Density-matrix bounds for the 1-fluoroallyl radical (H₂CCHCHF) as the C1–C2 bond stretches, (5e, 5o)

The model geometry is planar Cs, with these bond lengths in Å: C1–C2 1.39; C2–C3 1.38; C3–F 1.33; C1–H1 1.09; C1–H2 1.09; C2–H3 1.09; C3–H4 1.09. Angles: C3–C2–C1 124°, F–C3–C2 121°, H3–C2–C1 119°, H1–C1–C2 122°, H2–C1–C2 121°, H4–C3–C2 126°. Dihedrals: F–C3–C2–C1 180°, C3–C2–C1–H1 0°. From there C1–C2 is set to r = 1.2, 1.39, 1.7, 2, 2.4, 2.8 and 3.5 Å, the pieces moving rigidly. At each point H is the Coulomb Hamiltonian of 5 electrons in the 5 natural orbitals of a ²A″ CASSCF/6-31G solution, with 13 inner orbitals (12 a′, 1 a″) kept full. This finite model is defined by its integrals in double precision, and its lower bounds say nothing about the continuum.

Orbitals at 1.39 Å (Cs labels; main atomic weights):
1 (a′): σ(C1–C2); C1/C2 2p 75%, C2 2s 12%
2 (a″): π(C–C); C2 2p 50%, C1 2p 28%
3 (a″): mixed π; C3 2p 51%, C1 2p 44%
4 (a″): π*(C–C); C2 2p 50%, C1 2p 27%
5 (a′): σ*(C1–C2); C1 2p 28%, C2 2p 27%, C1 2s 22%

E(r) is H's lowest doublet eigenvalue, in millihartree (mEh) from −215.219 hartree. The correlation energy will mean its depth below Φ, the high-spin determinant of these orbitals with most weight in that state. How do the lower bounds hold up along this path, and what do they prove about its shape?

Energy bounds are rounded outwards (lower ones down, upper ones up). The gaps and percentages that follow come from the printed numbers.

⟨H⟩ is linear in the one- and two-electron density matrices (the moments), so its minimum under conditions that every state obeys is a lower bound, here certified in interval arithmetic. The minimizing moments are called the optimum. With annihilators a, occupations n = a†a and their total N, ⟨B†B⟩ ≥ 0 for any linear combination B of monomials aa (D), a†a† (Q) or a†a (G). For aaa (T1) or a†aa (T2), the three-electron terms cancel in ⟨B†B + BB†⟩ ≥ 0. With S_z = S = 1/2, the sum rules are ⟨X(N↑ − 3)⟩ = ⟨X(N↓ − 2)⟩ = ⟨XS₊⟩ = 0 for X = 1 or a†a.

Full CI gives the trial state Ψ (²A″), which is numerically exact, so the gaps below are the lower bounds' own slack.
r | natural occupations | weight of Φ | correlation energy | E ≤
1.2 Å | 1.99 1.94 1.00 0.06 0.01 | 0.95 | 50.8 | −21.657
1.39 Å | 1.98 1.90 1.00 0.10 0.02 | 0.92 | 69.4 | −69.591
1.7 Å | 1.96 1.88 1.00 0.12 0.04 | 0.90 | 72.1 | −33.838
2 Å | 1.91 1.88 1.00 0.12 0.09 | 0.89 | 78.4 | 21.067
2.4 Å | 1.88 1.74 1.00 0.26 0.12 | 0.79 | 107 | 77.553
2.8 Å | 1.87 1.48 1.00 0.52 0.13 | 0.63 | 152 | 105.708
3.5 Å | 1.86 1.17 1.00 0.83 0.14 | 0.43 | 231 | 117.750
At 3.5 Å, Φ is a poor reference. It may lie well above the Hartree–Fock determinant, which would make the relative gaps there look smaller.

Lower bounds, with each gap as a share of the correlation energy:
r | DQ | DQG | DQG+T1 | DQG+T1+T2
1.2 Å | −93.6 (142%) | −23.057 (2.8%) | −21.877 (0.43%) | −21.670 (0.026%)
1.39 Å | −167.0 (140%) | −71.99 (3.5%) | −69.953 (0.52%) | −69.656 (0.094%)
1.7 Å | −182.9 (207%) | −37.60 (5.2%) | −34.328 (0.68%) | −33.946 (0.15%)
2 Å | −207 (291%) | 16.65 (5.6%) | 20.521 (0.70%) | 20.943 (0.16%)
2.4 Å | −272 (327%) | 72.98 (4.3%) | 76.976 (0.54%) | 77.430 (0.11%)
2.8 Å | −336 (291%) | 101.56 (2.7%) | 105.309 (0.26%) | 105.648 (0.039%)
3.5 Å | −412 (229%) | 114.54 (1.4%) | 117.690 (0.026%) | 117.742 (0.0035%)
mean seconds | 0.04 | 0.07 | 0.1 | 0.5

Next is the DQG optimum, uncertified. An eigenvalue is the least value of a condition's mean square over B with coefficients of norm 1 (– if above −10⁻⁵).
r | DQG gap | largest difference from Ψ's occupations | T1 eigenvalue | T2 eigenvalue | gap closed by T1
1.2 Å | 1.400 | 0.0031 | −0.0010 | −0.0016 | 84%
1.39 Å | 2.399 | 0.0051 | −0.0027 | −0.0043 | 85%
1.7 Å | 3.762 | 0.0062 | −0.0061 | −0.0083 | 87%
2 Å | 4.417 | 0.0077 | −0.0098 | −0.015 | 88%
2.4 Å | 4.573 | 0.012 | −0.020 | −0.029 | 87%
2.8 Å | 4.148 | 0.013 | −0.025 | −0.036 | 90%
3.5 Å | 3.21 | 0.013 | −0.028 | −0.040 | 98%

At 1.39 Å, Ψ has the leading weights |22100⟩ 0.916, |21110⟩ 0.053, |20120⟩ 0.018 (digits are occupations of that point's natural orbitals, in order). The DQG optimum violates T2, for example on orbitals 1 [σ(C1–C2)], 2 [π(C–C)], 4 [π*(C–C)] and 5 [σ*(C1–C2)]. Take B₁ = a†₄↓a₅↑a₂↑ and B₂ = a†₅↓a₅↑a₁↑ (braces are anticommutators).
rounded mean of | Ψ | DQG
{B₁†, B₁} = n₂↑(1−n₄↓)n₅↑ + (1−n₂↑)n₄↓(1−n₅↑) = n₄↓ − n₂↑n₄↓ + n₂↑n₅↑ − n₄↓n₅↑ | 0.0239 | 0.0247
{B₂†, B₂} = n₁↑n₅↑(1−n₅↓) + (1−n₁↑)(1−n₅↑)n₅↓ | 0.0013 | 0.0002
{B₁†, B₂} = −[n₅↑ + (1−n₅↑)]a†₂↑a†₅↓a₄↓a₁↑ = −a†₂↑a†₅↓a₄↓a₁↑ | −0.0040 | −0.0056
In the last column the cross term's size exceeds the Cauchy–Schwarz limit √(0.0247×0.0002) = 0.0022. For B = B₁ + 3B₂, ⟨B†B + BB†⟩ = 0.0247 + 9×0.0002 − 6×0.0056 = −0.0071, against 0.0116 in Ψ. Alone, this 2×2 block gives E ≥ −71.92, closing 2.9% of the gap.

That optimum also violates T1, for example on orbitals 1 [σ(C1–C2)], 2 [π(C–C)] and 5 [σ*(C1–C2)]. Take B₁ = a₅↑a₂↓a₁↓ and B₂ = a₅↓a₂↑a₁↓.
rounded mean of | Ψ | DQG
{B₁†, B₁} = n₁↓n₂↓n₅↑ + (1−n₁↓)(1−n₂↓)(1−n₅↑) = 1 − n₁↓ − n₂↓ − n₅↑ + n₁↓n₂↓ + n₁↓n₅↑ + n₂↓n₅↑ | 0.0019 | 0.0012
{B₂†, B₂} = n₁↓n₂↑n₅↓ + (1−n₁↓)(1−n₂↑)(1−n₅↓) | 0.0009 | 0.0000
{B₁†, B₂} = [n₁↓ + (1−n₁↓)]a†₂↓a†₅↑a₅↓a₂↑ = a†₂↓a†₅↑a₅↓a₂↑ | 0.0010 | 0.0016
In the last column B₂ has a mean square of about zero, which by Cauchy–Schwarz leaves no room for such a cross term. For B = B₁ − B₂, ⟨B†B + BB†⟩ = 0.0012 + 0.0000 − 2×0.0016 = −0.0020, against 0.0008 in Ψ. Alone, this 2×2 block gives E ≥ −71.95, closing 1.7% of the gap.

At 2.4 Å, where the DQG gap is largest in mEh, Ψ has the leading weights |22100⟩ 0.793, |20120⟩ 0.090, |21110⟩ 0.048. The DQG optimum violates T1, for example on orbitals 1 [π(C2–C3)], 2 [σ(C1–C2)], 4 [σ*(C1–C2)] and 5 [π*(C2–C3)]. Take B₁ = a₅↑a₂↓a₁↑ and B₂ = a₅↑a₄↑a₁↓.
rounded mean of | Ψ | DQG
{B₁†, B₁} = n₁↑n₂↓n₅↑ + (1−n₁↑)(1−n₂↓)(1−n₅↑) = 1 − n₁↑ − n₂↓ − n₅↑ + n₁↑n₂↓ + n₁↑n₅↑ + n₂↓n₅↑ | 0.008 | 0.002
{B₂†, B₂} = n₁↓n₄↑n₅↑ + (1−n₁↓)(1−n₄↑)(1−n₅↑) | 0.001 | 0.001
{B₁†, B₂} = [n₅↑ + (1−n₅↑)]a†₁↑a†₂↓a₄↑a₁↓ = a†₁↑a†₂↓a₄↑a₁↓ | 0.001 | −0.007
In the last column the cross term's size exceeds the Cauchy–Schwarz limit √(0.002×0.001) = 0.001. For B = B₁ + B₂, ⟨B†B + BB†⟩ = 0.002 + 0.001 − 2×0.007 = −0.011, against 0.011 in Ψ. Alone, this 2×2 block gives E ≥ 73.06, closing 1.7% of the gap.

That optimum also violates T2, for example on orbitals 1 [π(C2–C3)], 2 [σ(C1–C2)], 4 [σ*(C1–C2)] and 5 [π*(C2–C3)]. Take B₁ = a†₂↓a₅↓a₁↓ and B₂ = a†₄↑a₅↓a₁↑.
rounded mean of | Ψ | DQG
{B₁†, B₁} = n₁↓(1−n₂↓)n₅↓ + (1−n₁↓)n₂↓(1−n₅↓) = n₂↓ − n₁↓n₂↓ + n₁↓n₅↓ − n₂↓n₅↓ | 0.008 | 0.003
{B₂†, B₂} = n₁↑(1−n₄↑)n₅↓ + (1−n₁↑)n₄↑(1−n₅↓) | 0.001 | 0.000
{B₁†, B₂} = −[n₅↓ + (1−n₅↓)]a†₁↓a†₄↑a₂↓a₁↑ = −a†₁↓a†₄↑a₂↓a₁↑ | −0.001 | 0.007
In the last column B₂ has a mean square of about zero, which by Cauchy–Schwarz leaves no room for such a cross term. For B = B₁ − B₂, ⟨B†B + BB†⟩ = 0.003 + 0.000 − 2×0.007 = −0.011, against 0.011 in Ψ. Alone, this 2×2 block gives E ≥ 73.06, closing 1.7% of the gap.

At 3.5 Å, Ψ has the leading weights |22100⟩ 0.432, |20120⟩ 0.276, |21110⟩ 0.213. The DQG optimum violates T2, for example on orbitals 1 [π(C2–C3)], 2 [σ(C1–C2)], 4 [σ*(C1–C2)] and 5 [π*(C2–C3)]. Take B₁ = a†₂↓a₅↓a₁↓ and B₂ = a†₄↑a₅↓a₁↑.
rounded mean of | Ψ | DQG
{B₁†, B₁} = n₁↓(1−n₂↓)n₅↓ + (1−n₁↓)n₂↓(1−n₅↓) = n₂↓ − n₁↓n₂↓ + n₁↓n₅↓ − n₂↓n₅↓ | 0.014 | 0.009
{B₂†, B₂} = n₁↑(1−n₄↑)n₅↓ + (1−n₁↑)n₄↑(1−n₅↓) | 0.003 | 0.001
{B₁†, B₂} = −[n₅↓ + (1−n₅↓)]a†₁↓a†₄↑a₂↓a₁↑ = −a†₁↓a†₄↑a₂↓a₁↑ | −0.001 | 0.011
In the last column the cross term's size exceeds the Cauchy–Schwarz limit √(0.009×0.001) = 0.003. For B = B₁ − B₂, ⟨B†B + BB†⟩ = 0.009 + 0.001 − 2×0.011 = −0.012, against 0.019 in Ψ. Alone, this 2×2 block, the better of two tried, gives E ≥ 114.56, closing 0.6% of the gap.

One point's lower bound and another's upper bound enclose E(3.5 Å) − E(1.39 Å), which the trial energies put at 187.341.
conditions | at least | at most | width over that
DQG | 114.54 − (−69.591) = 184.131 | 117.750 − (−71.99) = 189.74 | 3.0%
DQG+T1 | 117.690 − (−69.591) = 187.281 | 117.750 − (−69.953) = 187.703 | 0.23%
DQG+T1+T2 | 117.742 − (−69.591) = 187.333 | 117.750 − (−69.656) = 187.406 | 0.039%
DQG proves that 1.39 Å is the lowest of these points in this orbital space, whereas DQ cannot rule out 1.2 Å, 1.7 Å, 2 Å, 2.4 Å, 2.8 Å or 3.5 Å.